Two-sided Dirac bounds for a muon bound to a Gaussian Au nucleus

In the continuum in three dimensions (ħ = c = 1, unit mass), the radial Dirac equations are G′ + κG/r = (1 + E − V)F and F′ − κF/r = (1 − E + V)G, with V = −0.577 erf(0.42r)/r. This models a fixed nucleus with Z = 79, with rounded parameters and no other forces, and mc² is taken as 105.7 MeV. Bound the lowest level above −1 for κ = −3 (3d5/2), κ = 2 (3d3/2) and κ = −4 (4f7/2). Errors are relative to the binding energy 1 − E.

Bounds are rounded outwards (lower ones down, upper ones up). Errors come from the printed numbers.

Eliminating F shows that Q = ∫[(G′ + κG/r)²/(1 + E − V) + (1 − E + V)G²] dr vanishes on an eigenfunction. Its denominator is positive for E > −1, as V ≤ 0. Completing the square with any guess y(r) for −F/G gives Q ≥ ∫(1 + y²)(L − E)G² dr, where L = V + (1 − y² + y′ − 2κy/r)/(1 + y²). So E ≥ inf L. Since Q falls as E rises, any G with Q < 0 at a trial energy under 1 puts a level below it (Talman's minimax). Averages are taken in G². From a simple start, and with coefficients from convex optimization, each step adds the term that does best and can be rounded and proved in interval arithmetic, with near ties going to the shorter formula. A few of the others, picked by rank, are compared with it, using unrounded and uncertified optima. The tables give L at a few radii, the lower bound's error, and the time to round and prove it. Errors are measured from the middle of a validated node count's interval.

Take κ = −3 (3d5/2). As V ≥ −0.577/r, E ≥ √(1 − (0.577/3)²) ≥ 0.981329 (0.096%).
1. With y = 0.09707, y′ + 6y/r = 0.58242/r and L ≥ 0.981328, tightest at r ≈ 8.2.
A node count gives 0.981346850 < E < 0.981346852.
step | L(6) | L(11) | L(17) | L(25) | L(40) | error | time
1 | 0.981363 | 0.981329 | 0.981330 | 0.981330 | 0.981330 | 0.10% | 20 ms
G = r³ e^(−0.2r) has ⟨V⟩ ≈ −0.03844777 and ⟨0.2²/(1.981358 − V)⟩ ≈ 0.01980527, whose sum is below −0.018642, so E ≤ 0.981358 (0.060%). G = r^2.98 e^(−0.194r) has ⟨V⟩ ≈ −0.0375460939 and ⟨(0.02/r + 0.194)²/(1.9813474 − V)⟩ ≈ 0.0188934815, whose sum is below −0.0186526, so E ≤ 0.9813474 (0.0029%). The Schrödinger equation gives about 0.981518, rest mass included, which these bounds exclude even without the node count.

Take κ = 2 (3d3/2).
1. With y = −2.218/r + 0.085, y′ − 4y/r = 11.09/r² − 0.34/r and L ≥ 0.98017, tightest at r ≈ 15.
2. Adding r/(2 + r) removes 97% of the error. That gain would be 99.9% as large with e^(−0.1r). With y = −1.96/r − 0.1808 + 0.27878r/(2 + r), y′ − 4y/r = 9.8/r² + 0.7232/r − 0.55756(3 + 2r)/(2 + r)² and L ≥ 0.980976, tightest at r ≈ 5.2 and 15.
3. Adding r e^(−0.5r) removes 47% of the error. That gain would be 64% as large with r/(25 + r²). With y = −2.1/r − 0.099 + 0.19645r/(2 + r) + 0.00843r e^(−0.5r), y′ − 4y/r = 10.5/r² + 0.396/r − 0.3929(3 + 2r)/(2 + r)² − 0.004215(6 + r)e^(−0.5r) and L ≥ 0.980989, tightest at r ≈ 4.8, 10 and 22.
A node count gives 0.981003420 < E < 0.981003421.
step | L(6) | L(11) | L(17) | L(24) | L(40) | error | time
1 | 0.98649 | 0.98063 | 0.98027 | 0.98093 | 0.98226 | 4.4% | 0.1 s
2 | 0.981014 | 0.980994 | 0.980977 | 0.980988 | 0.981002 | 0.14% | 0.2 s
3 | 0.981050 | 0.980992 | 0.980996 | 0.980991 | 0.981022 | 0.076% | 0.3 s
G = r³ e^(−0.2r) has ⟨V⟩ ≈ −0.038447766 and ⟨(5/r − 0.2)²/(1.9810082 − V)⟩ ≈ 0.019455897, whose sum is below −0.0189918, so E ≤ 0.9810082 (0.025%). G = r^2.92 e^(−0.195r) has ⟨V⟩ ≈ −0.0385110718 and ⟨(4.92/r − 0.195)²/(1.9810044 − V)⟩ ≈ 0.0195154515, whose sum is below −0.0189956, so E ≤ 0.9810044 (0.0052%).

Take κ = −4 (4f7/2). As V ≥ −0.577/r, E ≥ √(1 − (0.577/4)²) ≥ 0.989541276 (0.00056%).
1. With y = 0.0725042, y′ + 8y/r = 0.5800336/r and L ≥ 0.989541262, tightest at r = ∞.
A node count gives 0.989541334 < E < 0.989541336.
step | L(10) | L(20) | L(30) | L(41) | L(60) | error | time
1 | 0.989541301 | 0.989541282 | 0.989541275 | 0.989541272 | 0.989541269 | 0.00070% | 20 ms
G = r⁴ e^(−0.15r) has ⟨V⟩ ≈ −0.021637432 and ⟨0.15²/(1.9895502 − V)⟩ ≈ 0.011187603, whose sum is below −0.0104498, so E ≤ 0.9895502 (0.085%). G = r^3.96 e^(−0.144r) has ⟨V⟩ ≈ −0.02098175982 and ⟨(0.04/r + 0.144)²/(1.9895414 − V)⟩ ≈ 0.01052314432, whose sum is below −0.0104586, so E ≤ 0.9895414 (0.00062%).

Without the node counts, the best bounds above put E(2) − E(−3) between −0.0379 and −0.0343 MeV, which fixes the sign of this spin–orbit splitting, and E(−4) − E(2) between 0.9023 and 0.9040 MeV.